Casimir inequalities for a spin-(1, 1, ½, ½) Heisenberg strip with four sites, two triangles and one square per cell

Each cell n ∈ ℤ has spins aₙ, bₙ, cₙ and dₙ of lengths 1, 1, ½ and ½ (ħ = 1), and

H = Σₙ [aₙ·bₙ + aₙ·cₙ + dₙ·bₙ₊₁ + aₙ·dₙ + cₙ·bₙ₊₁ + bₙ·aₙ₊₁ + cₙ·dₙ + dₙ·cₙ₊₁].

Bound the ground-state energy per cell, e, in exact rationals by adding angular momenta.

Bounds and percentage ranges are rounded outwards (lower ends down, upper ends up), but a fraction's decimal after ≈ is rounded to the nearest. The gap and percentages come from the printed bounds.

Averaged over n, let x = ⟨aₙ·bₙ⟩, y = ⟨aₙ·cₙ + dₙ·bₙ₊₁⟩/2, z = ⟨aₙ·dₙ + cₙ·bₙ₊₁⟩/2, u = ⟨bₙ·aₙ₊₁⟩, v = ⟨cₙ·dₙ⟩ and w = ⟨dₙ·cₙ₊₁⟩, so that e = x + 2y + 2z + u + v + w. A block here is two groups of spins, with one coupling inside each and one between them. The pairs in a group of total length A add up to [A(A + 1) − Σs(s + 1)]/2, and groups of lengths A ≥ B have a scalar product in [−B(A + 1), AB]. A block's lowest level, averaged over its images under the lattice's symmetries, is a linear inequality on the means, and a linear program combines these.

Single bonds give x ≥ −2, y ≥ −1, z ≥ −1, u ≥ −2, v ≥ −3/4 and w ≥ −3/4, so e ≥ −2 − 2 − 2 − 2 − 3/4 − 3/4 = −19/2 = −9.5.

Blocks of three spins:
- b₁·(a₁ + a₂) ≥ −1×(2 + 1), so x + u ≥ −3 (the last optimum had −4).
- c₁·(a₁ + b₂) ≥ −½×(2 + 1), so y + z ≥ −3/2 (was −2).
- With c₁ + d₁ of length 0 or 1, a₁·(c₁ + d₁) + 2 c₁·d₁ is at least 0 − 3/2 = −3/2 or −2 + 1/2 = −3/2, so y + z + 2v ≥ −3/2 (was −7/2).
- c₂·(d₁ + a₂) ≥ −½×(3/2 + 1), so y + w ≥ −5/4 (was −7/4).
- d₁·(a₁ + c₂) ≥ −½×(3/2 + 1), so z + w ≥ −5/4 (was −7/4).
Then e = (x + u) + (y + z) + (1/2)(y + z + 2v) + (1/2)(y + w) + (1/2)(z + w) ≥ −3 − 3/2 − 3/4 − 5/8 − 5/8 = −13/2 = −6.5. An optimal point is x = −5/4, y = −3/4, z = −3/4, u = −7/4, v = 0, w = −1/2.

Blocks of four spins:
- a₂·(b₁ + b₂ + c₂) ≥ −1×(5/2 + 1), so x + y + u ≥ −7/2 (was −15/4).
- a₂·(b₁ + b₂ + d₂) ≥ −1×(5/2 + 1), so x + z + u ≥ −7/2 (was −15/4).
- With c₁ + d₁ of length 0 or 1, (a₁ + b₂)·(c₁ + d₁) + 3 c₁·d₁ is at least 0 − 9/4 = −9/4 or −3 + 3/4 = −9/4, so 2y + 2z + 3v ≥ −9/4 (was −3).
- d₁·(a₁ + b₂ + c₂) ≥ −½×(5/2 + 1), so y + z + w ≥ −7/4 (was −2).
Then e = (2/3)(x + y + u) + (1/3)(x + z + u) + (1/3)(2y + 2z + 3v) + (2/3)(y + z + w) + (1/3)(z + w) ≥ −7/3 − 7/6 − 3/4 − 7/6 − 5/12 = −35/6 ≈ −5.8333. An optimal point is x = −1, y = −1/2, z = −1/2, u = −2, v = −1/12, w = −3/4. Such blocks of five or six gain nothing in x, y, z, u, v and w alone.

Bring in the uncoupled p = ⟨cₙ·cₙ₊₁ + dₙ·dₙ₊₁⟩/2, which must cancel in the end:
- a₂·(b₁ + b₂ + c₂ + d₂) ≥ −1×(3 + 1), so x + y + z + u ≥ −4.
- With c₁ + d₁ of length 0 or 1, 2 (c₁ + d₁)·(a₁ + b₂ + c₂) + 7 c₁·d₁ is at least 0 − 21/4 = −21/4 or −7 + 7/4 = −21/4, so 4y + 4z + 7v + 2w + 2p ≥ −21/4.
- With d₁ + c₂ of length 0 or 1, −2 c₁·(d₁ + c₂) + d₁·c₂ is at least 0 − 3/4 = −3/4 or −1 + 1/4 = −3/4, so −2v + w − 2p ≥ −3/4.
Then e = (3/5)(x + y + z + u) + (1/5)(x + y + u) + (1/5)(x + z + u) + (1/5)(4y + 4z + 7v + 2w + 2p) + (2/5)(y + z + w) + (1/5)(−2v + w − 2p) ≥ −12/5 − 7/10 − 7/10 − 21/20 − 7/10 − 3/20 = −57/10 = −5.7. An optimal point is x = −1, y = −1/2, z = −1/2, u = −2, v = 1/20, w = −3/4, p = −1/20.

Bring in the uncoupled q = ⟨bₙ·cₙ + dₙ·aₙ₊₁⟩/2, r = ⟨bₙ·dₙ + cₙ·aₙ₊₁⟩/2 and t = ⟨bₙ·dₙ₊₁ + cₙ·aₙ₊₂⟩/2, which must cancel in the end:
- With a₂ + d₂ of length ½ or 3/2, 3 (a₂ + d₂)·(b₁ + b₂ + c₂) + 7 a₂·d₂ is at least −21/4 − 7 = −49/4 or −63/4 + 7/2 = −49/4, so 3x + 3y + 7z + 3u + 3v + 3r + 3t ≥ −49/4.
- (c₁ + d₁ + a₂ + b₂ + c₂)² ≥ 3/4 (spin ½ or more) puts its ten pairs' sum at or above (3/4 − 3×3/4 − 2×2)/2, so x + 2y + z + v + w + p + 2q + r ≥ −11/4.
- With d₁ + a₂ of length ½ or 3/2, 3 c₂·(d₁ + a₂) + d₁·a₂ is at least −9/4 − 1 = −13/4 or −15/4 + 1/2 = −13/4, so 3y + 3w + q ≥ −13/4.
- With c₁ + b₂ of length ½ or 3/2, −3 c₂·(c₁ + b₂) + c₁·b₂ is at least −3/4 − 1 = −7/4 or −9/4 + 1/2 = −7/4, so z − 3p − 3q ≥ −7/4.
- With b₁ + a₂ of length 0, 1 or 2, −2 c₁·(b₁ + a₂) + b₁·a₂ is at least 0 − 2 = −2, −1 − 1 = −2 or −2 + 1 = −1, so u − 2q − 2r ≥ −2.
- b₁·d₂ ≤ ½×1, so t ≤ 1/2.
Then e = (1/6)(3x + 3y + 7z + 3u + 3v + 3r + 3t) + (1/2)(x + 2y + z + v + w + p + 2q + r) + (3/32)(2y + 2z + 3v) + (1/32)(4y + 4z + 7v + 2w + 2p) + (1/16)(3y + 3w + q) + (1/48)(z − 3p − 3q) + (1/2)(u − 2q − 2r) + (1/4)(−2v + w − 2p) − (1/2)t ≥ −49/24 − 11/8 − 27/128 − 21/128 − 13/64 − 7/192 − 1 − 3/16 − 1/4 = −175/32 ≈ −5.4688. An optimal point is x = −255/256, y = −379/512, z = −139/256, u = −99/64, v = 27/256, w = −119/256, p = 19/512, q = 187/512, r = −71/512, t = 1/2.

All two-group blocks of up to six among seven consecutive spins (ordered a₁, b₁, c₁, d₁, a₂, …), with 15 unknowns, give e ≥ −4.8822 from 14 inequalities, a separate certificate that is not printed. The uncoupled p, q, r and t were picked with hindsight, by trying subsets of the means in this program's certificate.

From above, take products of blocks in which two groups at full length are coupled to their least total spin. The projection theorem gives the moments, and a bond between blocks has their product. Periods of 1 and 2 cells were searched.
- Single spins, repeated every cell: point a₁, c₁ up and b₁, d₁ down. Then x = −1, y = 1/2, z = −1/2, u = −1, v = −1/4 and w = −1/4, so e ≤ −5/2 = −2.5.
- Pairs, repeated every cell: couple c₁ with d₁ to a singlet, so that ⟨c₁·d₁⟩ = −3/4; point a₁ up and b₁ down. Then x = −1, y = 0, z = 0, u = −1, v = −3/4 and w = 0, so e ≤ −11/4 = −2.75.
- Up to four spins, repeated every cell: couple d₁ + a₂ (spin 3/2) with b₂ + c₂ (spin 3/2) to a singlet, so that, for example, ⟨d₁·c₂⟩ = −5/12, ⟨a₂·b₂⟩ = −5/3 and ⟨d₁·b₂⟩ = −5/6. Then x = −5/3, y = −5/6, z = 0, u = 0, v = 0 and w = −5/12, so e ≤ −15/4 = −3.75.

Numerically, locally translation-invariant density matrices on 9 spins certify e ≥ −4.600 (2 s for the best cluster tried), and a matrix-product state of bond dimension 32 certifies e ≤ −4.345 (3 s). The gap between the rational bounds −4.8822 (from all two-group blocks) and −15/4 is 1.13, about 26% of |e| ≈ 4.345. By the numerical bounds, the rational lower bound's own error is 24 to 48% of that gap.

The matrix-product state has x = −0.7937, y = −0.7330, z = −0.3091, u = −1.2483, v = 0.1155, w = −0.3344, p = 0.0063, q = 0.3289, r = −0.1211 and t = 0.2293 (uncertified). Its excess over −175/32 is the sum of each inequality's slack times its multiplier:

inequality | slack | multiplier | product
3x + 3y + 7z + 3u + 3v + 3r + 3t ≥ −49/4 | 2.4324 | 1/6 | 0.4054
x + 2y + z + v + w + p + 2q + r ≥ −11/4 | 0.5053 | 1/2 | 0.2527
2y + 2z + 3v ≥ −9/4 | 0.5123 | 3/32 | 0.0480
4y + 4z + 7v + 2w + 2p ≥ −21/4 | 1.2339 | 1/32 | 0.0386
3y + 3w + q ≥ −13/4 | 0.3767 | 1/16 | 0.0235
z − 3p − 3q ≥ −7/4 | 0.4353 | 1/48 | 0.0091
u − 2q − 2r ≥ −2 | 0.3361 | 1/2 | 0.1681
−2v + w − 2p ≥ −3/4 | 0.1720 | 1/4 | 0.0430
t ≤ 1/2 | 0.2707 | 1/2 | 0.1354

These products, from the rounded means, add up to 1.1238.

With coupling J on the w bonds, e = x + 2y + 2z + u + v + Jw. Leaving out the uncoupled pairs, the inequalities above give:

J | optimal x, y, z, u, v, w | e ≥
0 to 1/3 | −3/2, −1/2, −1, −1, 1/4, −1/4 | −21/4 − (1/4)J
1/3 to 4 | −2, −1/2, −1/2, −1, −1/12, −3/4 | −61/12 − (3/4)J